Ranking 4 shapes of H₆⁵⁺

Shape I: Sites 1–6 are fixed at (0,1,0), (1,0,0), (1,2,0), (2,0,1), (2,2,1) and (3,1,1), in units of 1.1/√2.
Shape II: Sites 1–6 are fixed at (0,0,1), (0,1,0), (0,2,1), (1,1,1), (1,2,0) and (2,2,1), in units of 1.1/√2.
Shape III: Sites 1–6 are fixed at (0,0,1), (0,1,0), (0,2,1), (1,1,1), (2,0,1) and (2,2,1), in units of 1.1/√2.
Shape IV: Sites 1–6 are fixed at (0,0,1), (0,1,0), (0,1,2), (1,1,1), (2,0,1) and (2,2,1), in units of 1.1/√2.
Each site holds a proton. An electron in ℝ³ has H = −½Δ − Σ Zᵢ/rᵢ in atomic units, Zᵢ being the 6 charges and rᵢ its distances to them. How do I, II, III and IV rank by the ground energy E, and by E + U with the nuclear repulsion U?

Bounds are rounded outwards (lower ones down, upper ones up). Differences and the percentage come from the printed bounds.

First, each one's point group, its repulsion, and the upper bound from an atomic orbital exp(−Zᵢrᵢ) on the best site:
I (C₂h): U = 6/1.1 + 2/√2.42 + 6/√3.63 + 1/√6.05 is in [10.295935, 10.295936]. Site 2 feels the potential 2/1.1 + 1/1.56 + 2/1.91 ≈ 3.51, and gives E ≤ −3.44.
II (Cs): U = 10/1.1 + 2/√2.42 + 2/√3.63 + 1/2.2 is in [11.880831, 11.880832]. Site 4 feels the potential 5/1.1 ≈ 4.55, and gives E ≤ −3.98.
III (Cs): U = 7/1.1 + 4/√2.42 + 2/√3.63 + 2/2.2 is in [10.893752, 10.893753]. Site 4 is as in II.
IV (Cs): U = 7/1.1 + 3/√2.42 + 4/√3.63 + 1/2.2 is in [10.846110, 10.846111]. Site 4 is as in II.

By Lieb's monotonicity theorem, E can't fall if none of the 15 distances shrinks. No matching of equal nuclei does that for any two of I, II, III and IV.

Write E = −k²/2. Relative to −½Δ + k²/2, each k/rᵢ has the eigenvalue 1/n on the nth shell of Sturmians (hydrogen orbitals with exponent k) about its site. Raising these to 1/(N+1) past shell N can only strengthen the attraction, and dropping them only weaken it, so finite matrices enclose E (Birman–Schwinger). The table has these enclosures, and how many of the 6 pairs they order.
N | I | II | III | IV | by E | by E+U | time
2 | [−4.74, −3.27] | [−5.27, −3.96] | [−5.01, −3.58] | [−5.01, −3.58] | 0 | 0 | 0.1 s
4 | [−4.43, −4.32] | [−5.075, −5.002] | [−4.770, −4.688] | [−4.768, −4.689] | 5 | 5 | 0.1 s
6 | [−4.407, −4.383] | [−5.063, −5.045] | [−4.756, −4.737] | [−4.754, −4.735] | 5 | 6 | 0.3 s
8 | [−4.4027, −4.3928] | [−5.0589, −5.0502] | [−4.7520, −4.7429] | [−4.7501, −4.7411] | 5 | 6 | 1.3 s
10 | [−4.4010, −4.3954] | [−5.0574, −5.0525] | [−4.7505, −4.7452] | [−4.7486, −4.7433] | 5 | 6 | 4.8 s

N = 10 leaves open III/IV in E. The ground state is invariant under its point group, and the same shells give a floor ρ under the second invariant level. So an invariant Gaussian trial function with variance σ² has Temple's E ≥ ⟨H⟩ − σ²/(ρ − ⟨H⟩).
III: 390 functions (22 s) give E ≤ ⟨H⟩ ≤ −4.7485666 and σ² ≤ 7.06×10⁻⁵; with ρ = −3.39, E(III) ≥ −4.7485666 − 7.06×10⁻⁵/1.3585666 ≥ −4.748619.
IV: 441 functions (28 s) give E ≤ ⟨H⟩ ≤ −4.7466778 and σ² ≤ 8.20×10⁻⁵; with ρ = −3.39, E(IV) ≥ −4.7466778 − 8.20×10⁻⁵/1.3566778 ≥ −4.746739.

With the best bounds above, the differences in E are III − II in [0.3038, 0.3089], IV − III in [0.00182, 0.00195] and I − IV in [0.3456, 0.3514]. So II < III < IV < I. The widest enclosure is 0.86% of the least difference between II and I, 0.6515. The differences in E + U are IV − I in [0.1988, 0.2045], III − IV in [0.04569, 0.04582] and II − III in [0.6782, 0.6832]. So I < IV < III < II.